Local energies of the spin-1 XY period-three chain

Each cell n ∈ ℤ has spins aₙ, bₙ and cₙ of length 1 (ħ = 1), and

H = Σₙ [−aˣₙbˣₙ − 0.5 (aʸₙbʸₙ + cˣₙaˣₙ₊₁) − 1.5 bˣₙcˣₙ − 0.75 bʸₙcʸₙ − 0.25 cʸₙaʸₙ₊₁].

Bound the ground-state energy per cell, e, by Barta's inequality with Jastrow functions.

Bounds are rounded outwards (lower ones down, upper ones and ⟨H⟩ up), but a fraction's decimal after ≈ is rounded to the nearest. Gaps come from the printed bounds.

No off-diagonal element in the z basis is positive. The ground state is then nonnegative, so for any ψ > 0, e is an average of the local energy Hψ/ψ per cell over configurations, and at least its minimum. For spins of length s and z component m, put ψ = φ Π √binomial(2s, s + m). A step from m to m ± 1 then contributes s ∓ m in place of a square root. A pattern lists the sites in the order a₁, b₁, c₁, a₂, … and repeats. In patterns, +, 0 and − are m = 1, 0 and −1.

For φ = 1 the local energy is −1.5 on +++, −2.5 on ++0, −3.5 on ++−, −2.75 on +0+, −4 on +−+, −3.75 on 0+− and −4.5 on +−+−+−, and a search of all patterns finds nothing lower than −4.5.

For φ = Πₙ u^((aᶻₙ)² + (bᶻₙ)² + (cᶻₙ)²), lowering aᶻₙ and lowering bᶻₙ multiplies φ by u^(−2aᶻₙ − 2bᶻₙ + 2); lowering aᶻₙ and raising bᶻₙ, by u^(−2aᶻₙ + 2bᶻₙ + 2); lowering bᶻₙ and lowering cᶻₙ, by u^(−2bᶻₙ − 2cᶻₙ + 2); lowering bᶻₙ and raising cᶻₙ, by u^(−2bᶻₙ + 2cᶻₙ + 2); lowering cᶻₙ and lowering aᶻₙ₊₁, by u^(−2cᶻₙ − 2aᶻₙ₊₁ + 2); lowering cᶻₙ and raising aᶻₙ₊₁, by u^(−2cᶻₙ + 2aᶻₙ₊₁ + 2) (with the values before the move).

pattern | local energy | at u = 10/9
+++ | −1.5u⁻² | −1.2150
++0 | −2 − 0.5u⁻² | −2.4050
++− | −3.5u⁻² | −2.8350
+0+ | −2.5 − 0.25u⁻² | −2.7025
+00 | −1.5 − 1.5u² | −3.3519
000 | −3u² | −3.7037
+−+−+− | −4.5u⁻² | −3.6450

Each piece of the local energy depends on at most two consecutive spins, so a configuration is a path through overlapping words, and the lowest is a cycle. The table shows a few, including the lowest from a search of them all, the pattern 000, so e ≥ −100/27 ≈ −3.7037.

A matrix-product state of bond dimension 16 gives e ≤ −3.07718. Each row below optimizes one factor for every product of z components of its type and of even degree. Distances count places in the order above. The factors printed above were simplified, so a row of the same type can do better. A gap is the distance to −3.07718 as a fraction of |e| ≈ 3.07718.

products | factors | e ≥ | gap | some lowest patterns | ⟨H⟩ in ψ | time
one site | 3 | −3.675 | 19% | 000, +−+−+− | −2.969 | 0.01 s
pairs, distance ≤ 1 | 6 | −3.211 | 4.3% | 000, 0−+, −+0 | −3.0681 | 0.04 s
pairs, distance ≤ 2 | 9 | −3.142 | 2.1% | 000, +++−−−, ++−−+− | −3.0759 | 0.1 s
pairs, distance ≤ 3 | 12 | −3.127 | 1.6% | +++, 000, +0−−0+ | −3.0759 | 0.5 s
degree ≤ 4, distance ≤ 1 | 9 | −3.210 | 4.3% | 000, 0−+, −+0 | −3.0679 | 0.05 s
degree ≤ 4, distance ≤ 2 | 24 | −3.114 | 1.2% | 000, −−−, ++−−−+ | −3.07670 | 0.3 s

So local energies and that state give −3.114 ≤ e ≤ −3.07718. The lower bound comes from the optimized factors of the row “degree ≤ 4, distance ≤ 2”, by a separate certificate that is not printed. For comparison, locally translation-invariant density matrices on five spins give e ≥ −3.07780 (0.4 s), a gap of 0.00062, which is 59 times narrower than the 0.03682 of local energies. Altogether, with those density matrices, −3.07780 ≤ e ≤ −3.07718.